Bounds on the magnetization of the periodic Anderson model on the cross-linked ladder at n = 7/3

Spin-½ electrons move on an infinite one-dimensional lattice with sites A and B in each cell. Each site i also has a second orbital, labelled i′. Each cell's bonds, with the far end's cell offset in brackets, are of three types:
  α (legs): A–A(1), B–B(1), with t = 1
  β (rungs): A–B, with t = 2
  γ (diagonals): A–B(1), B–A(1), with t = −0.2
Each site has five bonds.

  H = −Σ_bonds t T_ij + Σ_sites [U₂ d_i′ + ε′ n_i′ − v T_ii′],

with T_ij = Σ_σ (c†_iσ c_jσ + h.c.), n_i = n_i↑ + n_i↓ and d_i = n_i↑ n_i↓. Here U₂ = 8, ε′ = −4 and v = 0.5. There are n = 7/3 electrons per site, or 14/3 per cell. Let m be twice the total Sᶻ per site, and e(m) the lowest energy per site at that m. How large can m be in a ground state, with and without a field term −b m?

Bounds are rounded outwards (lower ones down, upper ones up), the lines' intercepts down and trial values Φ up. Percentages come from the printed numbers, and the percentage of saturation is rounded up.

Lower bounds come from Anderson's argument. In a symmetry-averaged state equivalent terms have equal means, so one cell of H − μ Σ (n_i + n_i′) − 2bSᶻ has the same mean as any cluster operator h with the same total coefficient for each type of term. That mean is at least the lowest level of h over all particle numbers. All sites are equivalent. The coefficients are optimized on the sites A0 B0 A1, and then on A0 B0 A1 B1, in 5 s a point. Sites are named by position, so B1 is site B of cell 1. Upper bounds are from matrix-product states of bond dimension up to 56. The gap between the two is given relative to the energy 1.859 that the lowest trial state gains over uncorrelated sites, filled at random so as to minimize just the on-site terms. These have energy −4.178.

At m = 1/3, with sites numbered from 1 as listed, the coefficients on three sites, at μ = 0.47 and b = 0, round to
  h = −0.32 T_11′ − 0.34 T_22′ − 0.34 T_33′ − 2 T_13 − 2 T_12 + 0.4 T_23 + 3.05 d_1′ + 6.46 d_2′ + 6.49 d_3′ − 2.69 n_1′ − 3.11 n_2′ − 3.14 n_3′ − 1.37 n_1 + 0.22 n_2 + 0.21 n_3.
With 0, 1, 2, … electrons the lowest levels are about 0.00, −3.55, −7.08, −10.21, −13.23, −15.77, −16.03, −16.138, −15.78, −13.29, −10.60, −7.21, −3.76. The proved minimum gives e ≥ [−16.1378 + 0.47 × 14/3]/2 ≥ −6.973.

At m = 4/3, the coefficients on three sites, at μ = 1.79 and b = 2.64, round to
  h = −0.16 T_11′ − 0.42 T_22′ − 0.42 T_33′ − 2 T_13 − 2 T_12 + 0.4 T_23 + 2.78 d_1′ + 6.62 d_2′ + 6.6 d_3′ − 2.72 n_1′ − 4.41 n_2′ − 4.45 n_3′ − 1.59 n_1 − n_2 − 0.99 n_3 − 4.84 Sᶻ_1 − 2.86 Sᶻ_2 − 2.86 Sᶻ_3 − 0.08 Sᶻ_1′ − 5.24 Sᶻ_2′ − 5.24 Sᶻ_3′.
The levels are about 0.00, −7.13, −14.21, −20.18, −22.96, −25.72, −27.735, −27.737, −27.737, −27.63, −24.04, −19.22, −14.32. The proved minimum gives e ≥ [−27.7367 + 1.79 × 14/3 + 2.64 × 8/3]/2 ≥ −6.172.

The table's other lower bounds, including all those on 4 sites, come from separate certificates that are not shown. Unless stated otherwise, what follows uses the better lower bound in each row. Full polarization is m = 5/3. Each certificate holds at every m, as a line of slope b below e(m).
m | lower bound, 3 sites | lower bound, 4 sites | upper bound | gap | the better bound's line
0 | −6.973 | −6.200 | −6.037 | 8.8% | −6.2
1/3 | −6.973 | −6.200 | −6.037 | 8.8% | −6.201 + 0.001m
2/3 | −6.972 | −6.199 | −6.036 | 8.8% | −6.201 + 0.002m
1 | −6.972 | −6.184 | −6.036 | 8.0% | −6.276 + 0.092m
4/3 | −6.172 | −5.761 | −5.690 | 3.8% | −9.019 + 2.443m
5/3 | −5.211 | −4.947 | −4.899 | 2.6% | –
At full polarization any large enough b will do, so no line is listed.

Without a field, no line may lie above a trial energy at the ground state's m. Here the state with m = 0 reaches −6.037, so m ≤ (−6.037 + 9.019)/2.443 ≤ 1.23. That is 74% of saturation at most. By convexity and spin reversal e(0) is the minimum, so full polarization costs at least −4.947 + 6.037 = 1.09 and at most −4.899 + 6.200 = 1.301 per site. To beat the state with m = 4/3, saturation needs b ≥ (−4.947 + 5.690)/(1/3) ≥ 2.229.

In a field, m minimizes e − bm. A line a + sm and a trial value Φ of e − bm then require a + (s − b)m ≤ Φ.
  At b = 0.5 the state with m = 1 reaches −6.536, so m ≥ (−6.536 + 6.201)/(0.002 − 0.5) ≥ 0.67 and m ≤ (−6.536 + 9.019)/(2.443 − 0.5) ≤ 1.28.
  At b = 1 the state with m = 1 reaches −7.036, so m ≥ (−7.036 + 6.276)/(0.092 − 1) ≥ 0.83 and m ≤ (−7.036 + 9.019)/(2.443 − 1) ≤ 1.38.
  At b = 1.5 the state with m = 4/3 reaches −7.690, so m ≥ (−7.690 + 6.276)/(0.092 − 1.5) ≥ 1.00 and m ≤ (−7.690 + 9.019)/(2.443 − 1.5) ≤ 1.41.
  At b = 2 the state with m = 4/3 reaches −8.356, so m ≥ (−8.356 + 6.276)/(0.092 − 2) ≥ 1.09 and m ≤ (−8.356 + 9.019)/(2.443 − 2) ≤ 1.50.

Convexity also brackets the field that holds a given m between chords (lower limits under 0.01 are left out):
  m = 1/3: b ≤ (−6.036 + 6.200)/(2/3) ≤ 0.25
  m = 2/3: b ≤ (−6.036 + 6.199)/(1/3) ≤ 0.49
  m = 1: b ≤ (−5.690 + 6.184)/(1/3) ≤ 1.49
  m = 4/3: b ≥ (−5.761 + 6.036)/(1/3) ≥ 0.82 and b ≤ (−4.899 + 5.761)/(1/3) ≤ 2.59